Bounds from concavity in the Hubbard model on a chain with triangles and four sites per cell at n = 1

Spin-½ electrons move on an infinite one-dimensional lattice with sites A, B, C and D in each cell. Each cell's bonds, with the far end's cell offset in brackets, are of five types:
  α: A–B, B–D(1)
  β: A–D
  γ: B–C
  δ: B–D, B–A(1)
  ζ: A–D(1)
Coordination numbers are 4 for A and D, 5 for B, and 1 for C.

  H = −Σ_bonds t T_ij + Σ_sites U d_i,

with T_ij = Σ_σ (c†_iσ c_jσ + h.c.), n_i = n_i↑ + n_i↓ and d_i = n_i↑ n_i↓. Here t = 1 and U = 6. There is n = 1 electron per site, and e is the ground-state energy per site. What do energy bounds at other values of U prove about w = ⟨∂H/∂U⟩ per site, in any ground state at U = 6?

Bounds on e and w are rounded outwards (lower ones down, upper ones up). Gaps come from the printed numbers.

Here w = 0.5⟨d_i on A and D⟩ + 0.25⟨d_i on B⟩ + 0.25⟨d_i on C⟩, averaged over equivalent terms. The ground state at U = 6 is a trial state at any other U, so e(U) ≤ e(6) + (U − 6)w. A lower bound at a larger U therefore limits w from below, and one at a smaller U from above.

Lower bounds come from Anderson's argument. In a symmetry-averaged state equivalent terms have equal means, so one cell of H − μ Σ n_i has the same mean as any cluster operator h with the same total coefficient for each type of term. That mean is at least the lowest level of h over all particle numbers, or the sum of these if several clusters share h. The equivalent sites are A ~ D. The coefficients are optimized on the sites A0 B0 C0 D0 (I) and A0 B0 C0 D1 (II), and then on B0 A1 B1 C1 D1 A2 B2 D2, there with T_ij and S_i·S_j allowed on further pairs (S_i the spin at i), in 6 s a point. Sites are named by position, so B1 is site B of cell 1. Upper bounds are from matrix-product states of bond dimension up to 56. The gap between the two is given relative to the energy that the upper bound gains over uncorrelated sites, filled at random so as to minimize just the on-site terms. These have energy 0.

At U = 6, with sites numbered from 1 as listed, the coefficients on four sites, at μ = 4.09, round to
  h on I = −1.22 T_12 − T_14 − T_23 − 2 T_24 − 0.03 d_1 + 6.61 d_4 + 6 d_2 + 6 d_3 − 0.41 n_1 − 4.26 n_4 − 3.95 n_2 − 4.09 n_3.
  h on II = −0.78(T_12 + T_24)/2 − T_14 + 5.42(d_1 + d_4)/2 − 3.51(n_1 + n_4)/2 − 0.14 n_2.
With 0, 1, 2, … electrons the lowest levels are about 0.00, −6.69, −11.92, −15.479, −15.479, −15.476, −14.16, −11.25, −6.84 on I; 0.00, −2.87, −4.874, −4.874, −4.874, −4.870, −4.869, −3.84, −1.88 on II. The proved minima give e ≥ [−15.4795 − 4.8737 + 4.09 × 4]/4 ≥ −0.999. A separate certificate, not shown, has less rounded coefficients, and its own minima over all particle numbers give −0.998.

At U = 12, the coefficients on four sites, at μ = 7.97, round to
  h on I = −1.1 T_12 − T_14 − T_23 − 2 T_24 − 0.02 d_1 + 12.81 d_4 + 11.99 d_2 + 12 d_3 − 0.15 n_1 − 7.83 n_4 − 7.91 n_2 − 7.97 n_3.
  h on II = −0.9(T_12 + T_24)/2 − T_14 + 11.21(d_1 + d_4)/2 + 0.01 d_2 − 7.96(n_1 + n_4)/2 − 0.06 n_2.
The levels are about 0.00, −10.32, −18.75, −25.471, −25.470, −25.471, −22.41, −17.67, −10.94 on I; 0.00, −5.06, −8.777, −8.777, −8.777, −8.772, −8.766, −7.45, −4.82 on II. The proved minima give e ≥ [−25.4713 − 8.7774 + 7.97 × 4]/4 ≥ −0.593. A separate certificate with less rounded coefficients gives −0.591.

The table's other lower bounds, including all those on 8 sites, come from separate certificates that are not shown. Unless stated otherwise, what follows uses the better lower bound in each row.
U | lower bound, 4 sites | lower bound, 8 sites | upper bound | gap
0 | −2.149 | −1.579 | – | –
1.5 | −1.741 | −1.224 | – | –
3 | −1.424 | −0.955 | −0.858 | 11%
4.5 | −1.182 | −0.751 | – | –
6 | −0.998 | −0.601 | −0.531 | 13%
9 | −0.747 | −0.417 | – | –
12 | −0.591 | −0.316 | −0.287 | 10%
18 | −0.413 | −0.211 | – | –
24 | −0.316 | −0.158 | – | –

The chords from U = 6 are:
  to 0: w ≤ (−0.531 + 1.579)/6 ≤ 0.175
  to 1.5: w ≤ (−0.531 + 1.224)/4.5 ≤ 0.154
  to 3: w ≤ (−0.531 + 0.955)/3 ≤ 0.142
  to 4.5: w ≤ (−0.531 + 0.751)/1.5 ≤ 0.147
  to 9: w ≥ (−0.417 + 0.531)/3 ≥ 0.038
  to 12: w ≥ (−0.316 + 0.531)/6 ≥ 0.035
  to 18: w ≥ (−0.211 + 0.531)/12 ≥ 0.026
  to 24: w ≥ (−0.158 + 0.531)/18 ≥ 0.020
So 0.038 ≤ w ≤ 0.142, from U = 9 and 3. The trial state has 0.072 (uncertified). With four sites the range is 0.011 to 0.269. The short chord to 4.5 is not the best, and over so small a step the gap 0.07 amounts to 0.047 in w.

At U = 3 the best chords go to 6 and 0: w ≥ (−0.601 + 0.858)/3 ≥ 0.085 and w ≤ (−0.858 + 1.579)/3 ≤ 0.241, against 0.154 in the trial state.
At U = 12 the best chords go to 18 and 9: w ≥ (−0.211 + 0.287)/6 ≥ 0.012 and w ≤ (−0.287 + 0.417)/3 ≤ 0.044, against 0.022 in the trial state.
Thus w falls by at least 0.041 from U = 3 to 12. Concavity also fills in the table: e(7.5) is at least the average of −0.601 and −0.417, so at least −0.509, and at most −0.531 + 1.5 × (0.142) ≤ −0.318.